Rabi model with a Kerr term: lowest level of a sector

A doublet (σz = ±1, σ₊ = σ₋† = |↑⟩⟨↓|) couples to an untruncated oscillator a. In units of a's quantum,
H = a†a + 0.5σz + 0.02a†²a² + 0.8(a + a†)(σ₊ + σ₋).
Enclose the lowest energy E among the states that H connects to |0,↓⟩ (no quanta).

Bounds, which may include a small safety margin, are rounded outwards (lower ones down, upper ones up). Gaps, misses and percentage errors come from the printed numbers.

aσ₊ annihilates |0,↓⟩, and a†σ₊ and a†σ₋ alternately generate |0,↓⟩, |1,↑⟩, |2,↓⟩, |3,↑⟩, |4,↓⟩, …. In this chain d(n) = ⟨n|H|n⟩ and β(n) = ⟨n−1|H|n⟩², counting sites from 0.
|2j,↓⟩: d(2j) = 2j − 0.5 + 0.02(2j)(2j−1) = 0.08j² + 1.96j − 0.5, β(2j) = 0.64(2j).
|2j+1,↑⟩: d(2j+1) = (2j+1) + 0.5 + 0.02(2j+1)(2j) = 0.08j² + 2.04j + 1.5, β(2j+1) = 0.64(2j+1).
Thus d = −0.5, 1.5, 1.54, 3.62, 3.74, 5.9, 6.1, 8.34, … and β = 0, 0.64, 1.28, 1.92, 2.56, 3.2, 3.84, 4.48, ….

For any weight q > 0, a link can lower the energy by at most qψ(n)² + (β/q)ψ(n−1)², by a completed square. So H ≥ diag R, with R(n) = d(n) − q(n) − β(n+1)/q(n+1) and q(0) = 0. The weights q(2j) = 2j and q(2j+1) = 1.25(2j+1) give
R(2j) = 0.08j² + 1.96j − 0.5 − 2j − 0.512 = 0.08j² − 0.04j − 1.012,
R(2j+1) = 0.08j² + 2.04j + 1.5 − 1.25(2j+1) − 0.64 = 0.08j² − 0.46j − 0.39.
So R = −1.012, −0.39, −0.972, −0.77, −0.772, … and E ≥ R(7) = −1.05.

Now keep sites 0 to 5 exact. For the tail, q(2j) = 0.8(2j) and q(2j+1) = 0.8(2j+1) give
R(2j) = 0.08j² + 1.96j − 0.5 − 0.8(2j) − 0.8 = 0.08j² + 0.36j − 1.3,
R(2j+1) = 0.08j² + 2.04j + 1.5 − 0.8(2j+1) − 0.8 = 0.08j² + 0.44j − 0.1.
Beyond site 5, R(n) ≥ R(6) = 0.5 ≥ x = −0.876, so there the pivots of H − x, eliminated inwards by p(n) = d(n) − x − β(n+1)/p(n+1), are at least q(n). From q(6) = 4.8, rounding down:
p(5): 6.776 − 3.84/4.8 → 5.976
p(4): 4.616 − 3.2/5.976 → 4.08
p(3): 4.496 − 2.56/4.08 → 3.868
p(2): 2.416 − 1.92/3.868 → 1.919
p(1): 2.376 − 1.28/1.919 → 1.708
p(0): 0.376 − 0.64/1.708 → 0.001
All are positive, so E ≥ −0.876. The state ψ = (50, −23, 14, −5, 2, −1) has Σψ² = 3255 and Σdψ² = −1250 + 793.5 + 301.84 + 90.5 + 14.96 + 5.9 = −43.3, and the links subtract 2(1150√0.64 + 322√1.28 + 70√1.92 + 10√2.56 + 2√3.2) ≥ 2801.7, so ⟨H⟩ ≤ (−43.3 − 2801.7)/3255 ≤ −0.874.

The coupling lowers the level by S = d(0) − E ≈ 0.375. Each row is a separate certificate, whose pivots keep more digits than the worked ones.
last site kept | lower (pivots) | upper (chain cut there) | gap/S | time
1 | −0.91 | −0.78 | 0.35 | 4 ms
2 | −0.897 | −0.852 | 0.12 | 3 ms
3 | −0.8762 | −0.8708 | 0.014 | 3 ms
5 | −0.874805 | −0.874733 | 1.9e-4 | 4 ms
6 | −0.8747869 | −0.8747800 | 1.8e-5 | 5 ms
8 | −0.874784256 | −0.874784229 | 7.2e-8 | 3 ms

The bound −1.05 misses by 47% of S, of which 84% is ⟨R⟩ − R(7) and 16% the dropped squares. Uncertified, ⟨a†a⟩ ≈ 0.312 and ⟨σz⟩ ≈ −0.649.

Second-order perturbation theory about site 0 gives −0.5 − 0.64/2 ≈ −0.820, which is too high by 15% of S. Fourth order adds (0.64/2²)(0.64/2 − 1.28/2.04) ≈ −0.049, and the sum, −0.869, is too high by 1.5% of S. Without the odd links (rotating-wave approximation) the lowest level is the unpaired |0,↓⟩, at −0.5, which is too high by 100% of S.

With the couplings scaled by λ, new round weights, and the miss and S taken from each row's upper bound:
λ | bound from the least R | E | its miss/S
0.25 | −0.5320 | [−0.5202, −0.5201] | 59%
0.5 | −0.6280 | [−0.5832, −0.5831] | 54%
1.5 | −1.700 | [−1.495, −1.494] | 21%
2 | −2.970 | [−2.487, −2.486] | 24%
3 | −5.708 | [−5.304, −5.303] | 8.4%